Ground-state conditions on ⟨ZZ⟩ for the spin-1/2 XXZ model in a field on the square-kagome lattice, J = (1, 1), Δ = 2, h = 3

Spins 1/2 with Pauli matrices X, Y, Z sit on the infinite square-kagome lattice (corner-sharing triangles around squares and octagons). Its 2D cell has six sites (A1, A2, B1 to B4), and B2(0,1) is B2 shifted by (0,1) cells. Each cell's twelve bonds form two symmetry classes:
class 1, J₁ = 1: A1–B1, A1–B2(0,1), A1–B3, A1–B4(0,1), A2–B1(−1,0), A2–B2(−1,0), A2–B3, A2–B4 (making a connected net)
class 2, J₂ = 1: B1–B2, B1–B3, B2–B4, B3–B4 (making squares)
H = Σ J (XᵢXⱼ + YᵢYⱼ + Δ ZᵢZⱼ) − h Σ Zᵢ counts each bond once, with Δ = 2 and h = 3. Bound z₂, the mean of ⟨ZZ⟩ over the class-2 bonds, from both sides, for every periodic state that has the least energy per site, e.

Bounds and ranges are rounded outwards (lower ends down, upper ends up), and a tiny safety margin can shift even round values. Widths and percentages come from the printed numbers.

Let t₁, t₂ be the means of ⟨XX + YY⟩ over each class, z₁, z₂ those of ⟨ZZ⟩ over each class and m(A), m(B) those of ⟨Z⟩ over each letter's sites. Then e = (4/3)t₁ + (2/3)t₂ + (8/3)z₁ + (4/3)z₂ − m(A) − 2m(B). Averaged over spin rotations about z, a bond has ⟨XX⟩ = ⟨YY⟩ = t/2. A ground state is stationary, ⟨[H, O]⟩ = 0 for any local O. It is also stable, ⟨P†[H, P]⟩ ≥ 0, as no local operator P can lower its energy (Bratteli–Kishimoto–Robinson). Both conditions are linear in the state, so they survive averaging over symmetries.

Call B1 site 0 and its neighbours A1, A2(1,0), B2, B3 sites 1 to 4. Then
  [H, X₀]/2i = −3Y₀ + 2Y₀Z₁ + 2Y₀Z₂ + 2Y₀Z₃ + 2Y₀Z₄ − Z₀Y₁ − Z₀Y₂ − Z₀Y₃ − Z₀Y₄
  [H, Y₀]/2i = 3X₀ − 2X₀Z₁ − 2X₀Z₂ − 2X₀Z₃ − 2X₀Z₄ + Z₀X₁ + Z₀X₂ + Z₀X₃ + Z₀X₄
For P = aX₀ + ibY₀, stability reads a²(3m(B) − 4z₁ − 4z₂ − t₁ − t₂) + 2ab(−3 + 4m(A) + 4m(B)) + b²(3m(B) − 4z₁ − 4z₂ − t₁ − t₂) ≥ 0 for all real a and b. In particular a = ±b gives 14m(B) − 8z₁ − 8z₂ − 2t₁ − 2t₂ − 6 + 8m(A) ≥ 0 and −2m(B) − 8z₁ − 8z₂ − 2t₁ − 2t₂ + 6 − 8m(A) ≥ 0.
Stationarity of Y₀X₁, with equivalent strings merged and B2(0,1) as site 5 and B4(0,1) as site 6, is
  m(B) − m(A) − 2⟨X₀X₁Z₂⟩ − 2⟨X₀X₁Z₃⟩ + ⟨X₀X₁Z₄⟩ + 2⟨Y₀Y₁Z₅⟩ + 2⟨Y₀Y₁Z₆⟩ − ⟨Y₀Z₁Y₄⟩ − ⟨Y₀Z₁Y₅⟩ − ⟨Y₀Z₁Y₆⟩ + ⟨Z₀X₁X₂⟩ + ⟨Z₀X₁X₃⟩ = 0.

Any state bounds e from above. These repeat a unit along the given cell vectors, perhaps with commuting or disjoint gates on top, so that interval arithmetic can evaluate them on the infinite lattice.
optimized unit | repeated by | e ≤
six unentangled spins | (1,0) (0,1) | −2.3333
six spins with 12 commuting gates exp(−iθSᶻSᶻ), one a bond, in local axes | (1,0) (0,1) | −2.7704
one 12-site cluster | (1,1) (1,−1) | −2.8807
one 12-site cluster joined by two 4-site gates | (1,1) (1,−1) | −2.9143

The matrix ⟨P†Q⟩ over any list of operators is positive semidefinite in every state. A ground state averaged over symmetries keeps its energy, so entries can be equated under translations and 8 point operations, and many vanish or coincide by spin symmetries and time reversal. Optimizing over the remaining entries, or moments, is a semidefinite program, whose dual certificate is verified in interval arithmetic. Lists are centred on A1 and B1, with 1 included, and reach is the sum of an operator's sites' distances from the centre, in bonds. This positivity uses X, Y, Z to reach 3 (69+72); H's own bond strings to reach 4 (60+54); other Pauli strings on bonds to reach 3 (84+84); products of spins two steps apart to reach 2 (108+99). Stability uses X, Y, Z to reach 2 (39+36); bond strings to reach 1 (36+36). The equations come from those short products O of two listed operators whose commutator needs no new moment. Each row minimizes and maximizes z₂, and also e where no trial energy is assumed.
row | constraints | moments | equations | z₂ | width, of the possible 2 | e | seconds for z₂
1 | positivity, and e at most the unentangled state's | 1408 | 0 | −1.000 to 1.000 | 100% | ≥ −3.0455 | 5
2 | positivity, and e at most the best trial state's | 1408 | 0 | −0.844 to 0.599 | 72% | ≥ −3.0455 | 5
3 | positivity and stationarity, with no trial state | 1408 | 55 | −1.000 to 1.000 | 100% | −3.0413 to 7.0001 | 4
4 | row 3, and stability for P on one site | 1408 | 55 | −0.918 to 0.893 | 91% | −3.0412 to −0.5624 | 6
5 | row 3, and stability for sums of one-site operators | 1408 | 55 | −0.890 to 0.817 | 85% | −3.0412 to −0.6254 | 5
6 | row 5, with bond strings in those sums | 1408 | 55 | −0.823 to 0.788 | 81% | −3.0412 to −1.5370 | 5
7 | row 6 without stationarity | 1408 | 0 | −0.857 to 0.793 | 83% | −3.0455 to −1.5295 | 6
8 | row 6, and e at most the best trial state's | 1408 | 55 | −0.797 to 0.575 | 69% | ≥ −3.0412 | 6
9 | row 8 with longer lists | 3151 | 193 | −0.790 to 0.484 | 64% | ≥ −2.9900 | 45

A row inherits any bound of a row whose constraints it includes, where that is tighter than its own solve gave. Row 9 takes other Pauli strings on bonds to reach 4 (120+108); three-spin products to reach 2 (162+162) for positivity and X, Y, Z to reach 3 (69+72); bond strings to reach 2 (54+54) for stability. The trial energy alone (row 2) leaves a window of 1.443, stability and stationarity alone (row 6) leave 1.611, and together (row 8) they leave 1.372. With no wavefunction at all, the conditions prove e ≤ −1.5370, which is weaker than even the unentangled state.

The rows' certificates aren't printed. Row 9 gives the best lower bound on e, and a trial state the best upper one. So −2.9900 ≤ e ≤ −2.9143, which is 0.5810 to 0.6567 below the unentangled state's −2.3333. Diagonalizing 12 sites with periods (1,1) (1,−1) gives an uncertified −2.9386.
The result is −0.790 ≤ z₂ ≤ 0.484, from row 9. The unentangled state has −1.000, which is ruled out, and the best trial state has −0.785. Row 8 also bounds other symmetry-averaged means:
mean | proved range
t₁ | −0.793 to −0.120
t₂ | −1.108 to 0.093
z₁ | −0.688 to 0.007
XX on A1–B2 (2 steps apart) | −0.154 to 0.229
XX on A1–A2 (2 steps apart) | −0.184 to 0.331
XX on A1–B1(−1,0) (3 steps apart) | −0.392 to 0.366

At other fields, row 6 needs no trial state to give:
h | z₂ | e | width of e's range, relative to its lower end
1 | −0.832 to 0.679 | −2.6634 to −1.2009 | 55%
2 | −0.825 to 0.788 | −2.8103 to −1.3148 | 53%
4 | −0.821 to 0.787 | −3.3337 to −1.8575 | 44%
5 | −0.821 to 0.787 | −3.6608 to −2.2846 | 38%
7 | −0.817 to 0.791 | −4.4179 to −3.4515 | 22%